A copper complex with 8 nuclei, in a field

An electron spin 1/2 has H = 50 Sᶻ + Σ A S·I (model values, MHz) with 1 × ⁶³Cu (I = 3/2, A = 10), 1 × ³¹P (I = 1/2, A = 5), 4 × ³⁵Cl (I = 3/2, A = 3) and 2 × ¹⁴N (I = 1, A = −8). Bound the lowest energy E at M = Sᶻ + Σ Iᶻ = −15/2, −1/2 and 7/2.

Bounds are rounded outwards (lower ones down, upper ones up), and the pieces' minima and the coefficients in Hψ/ψ are rounded down. Gains and percentages come from the printed bounds.

A star of bonds has no sign problem, so by Perron–Frobenius each group's total spin K is maximal in the lowest state, K = (3/2, 1/2, 6, 2). Give each a piece A S·K + βSᶻ − μm, with m = Sᶻ + Kᶻ. These sum to H − μM if Σβ = 50 + 3μ, and then E ≥ μM + the sum of their minima. Their lower Breit–Rabi levels are −A/4 − μm − ½√(A²(K+½)² + 2Aβm + β²), or AK/2 ± β/2 − μm in the stretched states m = ±(K+½). With μ = 0, β = (30, 12, 8, 0) gives E ≥ −24.295 − 7.750 − 14.057 − 8.000 = −54.102 at every M.

Barta's bound is E ≥ min Hψ/ψ for any ψ > 0, with the off-diagonal elements made negative. View a group as 2K qubits with n up, and take ψ = Π zⁿ. To the diagonal energy, flip-flops add −Σ|A|z(2K − n)/2 with the electron up, and −Σ|A|n/(2z) with it down.

M = −15/2. The basis state Sᶻ = −1/2, Kᶻ = (3/2, −1/2, −6, −2) gives E ≤ −(50 + 10×3/2 − 5×1/2 − 3×6 + 8×2)/2 = −30.25. With μ = −4 the minima are:
  A = 10, β = 22.5, at m = 0: −2.5 − ½√(20² + 22.5²) ≥ −17.552
  A = 5, β = 2.7, at m = −1 (stretched): 1.25 − 1.35 − 4 ≥ −4.100
  A = 3, β = 24.8, at m = −13/2 (stretched): 9 − 12.4 − 26 ≥ −29.400
  A = −8, β = −12, at m = −5/2 (stretched): −8 + 6 − 10 ≥ −12.000
So E ≥ −17.552 − 4.100 − 29.400 − 12.000 + 30 = −33.052. With z = (2.3, 0.54, 0.27, 0.36), Hψ/ψ is at least:
  electron up, Σn = 2: −31.22 + 16.5n₁ + 3.85n₂ + 1.905n₃ − 2.56n₄, least at (0, 0, 0, 2): −36.34
  electron down, Σn = 3: −15.25 − 7.174n₁ − 7.13n₂ − 7.056n₃ − 7.112n₄, least at (3, 0, 0, 0): −36.772
So E ≥ −36.772 by Barta. Diagonalizing 25 states certifies [−32.2804, −32.2803], with ⟨Kᶻ⟩ ≈ (1.14, −0.43, −5.83, −1.94).

M = −1/2. The basis state Sᶻ = −1/2, Kᶻ = (3/2, 1/2, 0, −2) gives E ≤ −(50 + 10×3/2 + 5×1/2 + 8×2)/2 = −41.75. With μ = −1.35 the minima are:
  A = 10, β = 14.8, at m = 1: −2.5 + 1.35 − ½√(20² + 296 + 14.8²) ≥ −16.275
  A = 5, β = 7.1, at m = 0: −1.25 − ½√(5² + 7.1²) ≥ −5.592
  A = 3, β = 29.45, at m = −1/2: −0.75 − 0.675 − ½√(19.5² − 88.35 + 29.45²) ≥ −18.449
  A = −8, β = −5.4, at m = −3/2: 2 − 2.025 − ½√(20² − 129.6 + 5.4²) ≥ −8.679
So E ≥ −16.275 − 5.592 − 18.449 − 8.679 + 0.675 = −48.32. With z = (2.2, 2.2, 2.1, 1), Hψ/ψ is at least:
  electron up, Σn = 9: −77.05 + 16n₁ + 8n₂ + 4.65n₃, least at (0, 0, 5, 4): −53.8
  electron down, Σn = 10: −15.25 − 7.273n₁ − 3.637n₂ − 2.215n₃, least at (3, 1, 6, 0): −53.996
So E ≥ −53.996 by Barta. Diagonalizing 80 states certifies [−44.777, −44.776], with ⟨Kᶻ⟩ ≈ (1.30, 0.37, 0.18, −1.90).

M = 7/2. The basis state Sᶻ = −1/2, Kᶻ = (3/2, 1/2, 4, −2) gives E ≤ −(50 + 10×3/2 + 5×1/2 + 3×4 + 8×2)/2 = −47.75. With μ = −0.9 the minima are:
  A = 10, β = 21.5, at m = 1: −2.5 + 0.9 − ½√(20² + 430 + 21.5²) ≥ −19.574
  A = 5, β = 9.1, at m = 0: −1.25 − ½√(5² + 9.1²) ≥ −6.442
  A = 3, β = 20.5, at m = 5/2: −0.75 + 2.25 − ½√(19.5² + 307.5 + 20.5²) ≥ −15.144
  A = −8, β = −3.8, at m = −5/2 (stretched): −8 + 1.9 − 2.25 ≥ −8.350
So E ≥ −19.574 − 6.442 − 15.144 − 8.350 − 3.15 = −52.66. With z = (2.7, 2.7, 5, 1), Hψ/ψ is at least:
  electron up, Σn = 13: −138 + 18.5n₁ + 9.25n₂ + 9n₃, least at (0, 0, 9, 4): −57
  electron down, Σn = 14: −15.25 − 6.852n₁ − 3.426n₂ − 1.8n₃, least at (3, 1, 10, 0): −57.232
So E ≥ −57.232 by Barta. Diagonalizing 75 states certifies [−49.746, −49.745], with ⟨Kᶻ⟩ ≈ (1.42, 0.46, 4.04, −1.95).

Each bound's distance from the upper end of E's enclosure, relative to that end's gain below the basis state. The last two bounds optimize a log ψ that is quadratic in the n's:
M | gain | pieces | Barta | quadratic, lower | quadratic, upper
−15/2 | 2.0303 | 38% | 221% | −32.310 (1.5%) | −32.2773 (0.15%)
−1/2 | 3.026 | 117% | 305% | −45.48 (23%) | −44.753 (0.76%)
7/2 | 1.995 | 146% | 375% | −50.24 (25%) | −49.730 (0.75%)